Consistent marginals for the spin-1 Ising chain with a field along z and a field along x

Each site n ∈ ℤ has a spin Sₙ of length 1 (ħ = 1), and

H = Σₙ [SˣₙSˣₙ₊₁ − 1.5 Sᶻₙ − Sˣₙ].

Bound the ground-state energy per site, e, by requiring a cluster's density matrix to look translation invariant.

Gaps and percentages come from the printed, rounded numbers, unless stated otherwise.

On S₁S₂S₃, sharing each term equally among its copies gives

K = (1/2) (Sˣ₁Sˣ₂ + Sˣ₂Sˣ₃) − (1/2) (Sᶻ₁ + Sᶻ₂ + Sᶻ₃) − (1/3) (Sˣ₁ + Sˣ₂ + Sˣ₃),

whose translates add up to H. The lowest of the 27 levels of K is −1.84604. So e ≥ −1.847 (bounds are verified and rounded outwards). Averaged over translations, the true state has the same reduced density matrix (marginal) on S₁S₂ and S₂S₃, and minimizing ⟨K⟩ under that condition raises the bound to −1.746. To see what matters, each row below requires one more operator to have the same mean on all its copies in the cluster. Each was picked for its gain and simplicity, from up to 13 tried at that step.

operator | copies' means in the previous optimal density matrix | e ≥ | part of the full gain so far | lost if only this row is dropped (from unrounded values)
Sˣₙ | 0.71, −0.53, 0.71 | −1.765 | 81% | 85%
Sᶻₙ | 0.890, 0.822, 0.890 | −1.748 | 98% | 16%
(Sˣₙ)² | 0.654, 0.618, 0.654 | −1.746 | 100% | 2%

The multipliers of these conditions add terms that cancel between translates. Rounded, they give the certificate

K′ = 0.5 Sˣ₁Sˣ₂ + 0.5 Sˣ₂Sˣ₃ − 0.2 Sᶻ₁ − 1.1 Sᶻ₂ − 0.2 Sᶻ₃ − 0.22 Sˣ₁ − 0.56 Sˣ₂ − 0.22 Sˣ₃ + 0.06 (Sˣ₁)² − 0.12 (Sˣ₂)² + 0.06 (Sˣ₃)².

The lowest of the 27 levels of K′ is −1.7459. So e ≥ −1.746.

On S₁…S₄, equal shares give −1.7702, and equal marginals on S₁S₂S₃ and S₂S₃S₄ give −1.7322.

operator | copies' means in the previous optimal density matrix | e ≥ | part of the full gain so far | lost if only this row is dropped (from unrounded values)
Sˣₙ | 0.39, 0.10, 0.10, 0.39 | −1.7533 | 44% | 86%
SᶻₙSᶻₙ₊₁ | 0.786, 0.730, 0.786 | −1.7368 | 88% | 11%
(Sᶻₙ)² | 0.917, 0.888, 0.888, 0.917 | −1.7338 | 96% | 0.2%
(Sˣₙ)² | 0.633, 0.620, 0.620, 0.633 | −1.7336 | 96% | 2%
Sᶻₙ | 0.879, 0.873, 0.873, 0.879 | −1.7330 | 98% | 2%

Rounded, the multipliers of these conditions give

K″ = 0.34 Sˣ₁Sˣ₂ + 0.32 Sˣ₂Sˣ₃ + 0.34 Sˣ₃Sˣ₄ − 0.28 Sᶻ₁ − 0.47 Sᶻ₂ − 0.47 Sᶻ₃ − 0.28 Sᶻ₄ − 0.12 Sˣ₁ − 0.38 Sˣ₂ − 0.38 Sˣ₃ − 0.12 Sˣ₄ + 0.18 Sᶻ₁Sᶻ₂ − 0.36 Sᶻ₂Sᶻ₃ + 0.18 Sᶻ₃Sᶻ₄ + 0.02 (Sᶻ₁)² − 0.02 (Sᶻ₂)² − 0.02 (Sᶻ₃)² + 0.02 (Sᶻ₄)² + 0.04 (Sˣ₁)² − 0.04 (Sˣ₂)² − 0.04 (Sˣ₃)² + 0.04 (Sˣ₄)².

The lowest of the 81 levels of K″ is −1.7339002. So e ≥ −1.73391. The last row's −1.7330 uses the multipliers before rounding, and the full −1.7322 uses all the conditions, in separate certificates.

Matrix-product states of bond dimension χ give e ≤ −1.721 (χ = 2) and −1.7227 (χ = 4 to 32). The best product state found has −1.6621, so the correlation energy is about 0.0606. The table's three lower bounds impose no condition, equal means for the terms of H, and equal marginals. The gap from the third to −1.7227 is given relative to the correlation energy.

cluster | states | no condition | terms of H | marginals | gap | time
S₁S₂ | 9 | −1.790 | −1.790 | −1.790 | 111% | 0.3 s
S₁S₂S₃ | 27 | −1.847 | −1.748 | −1.746 | 38% | 0.03 s
S₁…S₄ | 81 | −1.7702 | −1.734 | −1.7322 | 16% | 0.1 s

Hence −1.7322 ≤ e ≤ −1.7227. The lower bound comes from the marginals on S₁…S₄, by a separate certificate that is not printed. On S₁…S₄, operators outside H close 16% of the gap left at −1.734.

uncertified mean | optimum on 3 spins | on 4 | trial state
SˣₙSˣₙ₊₁ | −0.220 | −0.190 | −0.144
Sᶻₙ | 0.870 | 0.878 | 0.895
Sˣₙ | 0.220 | 0.226 | 0.236
(Sˣₙ)² | 0.630 | 0.622 | 0.609

The optimum has entropy under 0.01 bits on S₁S₂S₃ but 0.45 on S₁S₂, a drop that no translation-invariant state can have. On S₁…S₄ the drop is 0.43 bits.

With coefficient g on O = Sˣₙ, equal marginals within S₁…S₄ and freshly optimized trial states with χ ≤ 16 give:

g | e ≥ | e ≤ | product state | gap | ⟨O⟩ at the optimum | in the trial state
−0.25 | −1.631 | −1.614 | −1.568 | 37% | 0.052 | 0.056
−0.5 | −1.650 | −1.635 | −1.586 | 31% | 0.106 | 0.113
−1 | −1.7322 | −1.7227 | −1.6621 | 16% | 0.226 | 0.236
−1.5 | −1.8782 | −1.8735 | −1.8151 | 8.0% | 0.359 | 0.367
−2 | −2.0911 | −2.0892 | −2.0511 | 5.0% | 0.491 | 0.495